The N3–C5 spin correlation in oxazole from energy bounds alone

Oxazole, C₃H₃NO, is the planar ring O–CH–N–CH–CH, numbered 1 to 5 in that order. The ring atoms lie on a circle in the yz plane, with z pointing from its centre to O1 and numbers increasing from +z towards +y, and outside bonds are radial. It has O1–C2 = 1.35, C2–N3 = 1.30, N3–C4 = 1.37, C4–C5 = 1.38, C5–O1 = 1.34 and C–H = 1.09 Å. Ĥ is the Coulomb Hamiltonian of 6 π electrons (30 more are frozen) in 5 orbitals: π₁² π₂² π₃² of Hartree–Fock (RHF) in cc-pVDZ, and the 2 virtual π combinations closest to the STO-3G space. Its rounded integrals define a finite-basis problem, not the continuum one. Energies are in mEh, with totals counted from E(RHF) = −244.641 Eh. The Fock levels are π₁ −662 (57% on O1), π₂ −447 (46% on N3), π₃ −337 (40% on C5), π₄ 235 (37% on C2) and π₅ 328 (39% on C4). Percentages are uncertified weights of orbitals on atoms and, below, of vectors in excitations i → a of the RHF determinant (only the largest are listed).

ψ is the lowest of 50 ¹A′ states (in Cs), and A is the N3–C5 spin correlation, the scalar product of the π spins on the two atoms. Operators are projected on these states. Atomic orbitals are the valence STO-3G functions, projected on the active orbitals and Löwdin-orthogonalized. Enclose ⟨A⟩ in ψ from the concavity of the lowest energy of Ĥ + λA, using a sharp floor under the second level and these trial states, found anew at each λ in fixed orbitals: Ritz vectors in the Hartree–Fock determinant's Krylov spaces. Bounds are rounded outwards. Widths are taken from the printed bounds; other table entries, intermediate steps and diagnostics use unrounded values.

As exceptions, the worked example's bounds on ⟨A⟩, its δ, each λ* and ratios quoted in the text come from the printed numbers. The Ritz bound U is rounded up, and Temple's L down.

The RHF value is −0.00362. A's spectrum lies between A₋ = −0.75 and A₊ = 0.25. With ψ as a trial state, the lowest ¹A′ level of Ĥ + λA obeys E₀(λ) ≤ E₀(0) + λ⟨A⟩. So ⟨A⟩ is enclosed by a Ritz bound U ≥ E₀(0) and Temple's L = E − σ²/(β − E) ≤ E₀(±λ), where E and σ are a trial state's mean energy and spread. β is the second level (at λ = 0, 30% π₃ → π₅) rounded down, and is proved by an untimed Cholesky factorization after lifting the lowest state. λ is in mEh.

Krylov 4 (4 functions) has U = −52.702. At λ = 100, L = −50.4293 − 14.307²/(227 + 50.4293) ≈ −51.168, so ⟨A⟩ ≥ (−51.168 + 52.702)/100 ≈ 0.015. At λ = −100, L = −56.8526 − 17.172²/(308 + 56.8526) ≈ −57.661, so ⟨A⟩ ≤ (−52.702 + 57.661)/100 ≈ 0.050.
λ | E | σ | β | L | ⟨A⟩
−500 | −86.473 | 25.5 | 329 | −88.040 | ≤ 0.071
−200 | −62.540 | 19.6 | 331 | −63.517 | ≤ 0.055
−100 | −56.853 | 17.2 | 308 | −57.661 | ≤ 0.050
−50 | −54.566 | 15.9 | 290 | −55.304 | ≤ 0.053
−20 | −53.394 | 15.3 | 279 | −54.095 | ≤ 0.070
0 | −52.702 | 14.9 | 271 | −53.385 | –
20 | −52.085 | 14.5 | 262 | −52.757 | ≥ −0.003
50 | −51.307 | 14.2 | 249 | −51.977 | ≥ 0.014
100 | −50.429 | 14.3 | 227 | −51.168 | ≥ 0.015
200 | −50.479 | 18.7 | 178 | −52.003 | ≥ 0.003
500 | −74.382 | 70.5 | 28 | −122.863 | ≥ −0.141

Summed over excited states, the uncertified curvature −E₀″(0) is χ = 2×0.0865²/324 (30% π₃ → π₅) + 2×0.102²/467 (43% π₂ → π₄) + 2×0.0870²/681 (29% π₂ π₃ → π₄²) + 2×0.0847²/744 (41% π₃² → π₄ π₅) + … ≈ 0.000196. If the uncertainty δ = U − L(0) = 0.683 and χ stayed constant, ±λ would give a width of 2δ/λ + χλ, which is least, 0.033, at λ* = √(1.366/0.000196) ≈ 83. Of the actual 0.035, rounding aside, about 58% comes from curvature, 30% from the errors of L and the rest from the error of U. Upper bounds E cannot replace L: doing so at λ = ±2 would claim [0.03256, 0.03294], and miss the true 0.03327.

For each trial space, trying round λ in a range set by λ*, the excitation gap and A's spread, and with the width in units of 0.0369, the distance from RHF's −0.0036 to the uncertified true 0.0333:
trial | dimension | ms each | δ | λ* | best λ tried | lower | upper | width
RHF | 1 | <0.1 | 170 | 1300 | 200, −1000 | A₋ | A₊ | 27
Krylov 2 | 2 | <0.1 | 19 | 440 | 200, −500 | −0.12 | 0.12 | 6.5
Krylov 4 | 4 | 0.1 | 0.68 | 83 | ±100 | 0.015 | 0.050 | 0.95
Krylov 6 | 6 | 0.2 | 0.016 | 13 | ±10 | 0.0306 | 0.0359 | 0.14
Krylov 8 | 8 | 0.2 | 0.00046 | 2.2 | ±2 | 0.03283 | 0.03370 | 0.024

From Krylov 4 to Krylov 8, δ shrinks 1500-fold and the width 40-fold. The RHF value, −0.003622, is first excluded by Krylov 4, and Krylov 8 proves that correlation in this space raises ⟨A⟩ by 0.03645 to 0.03733. ⟨A⟩ is positive, as Krylov 4 is the first to prove; RHF has it wrong.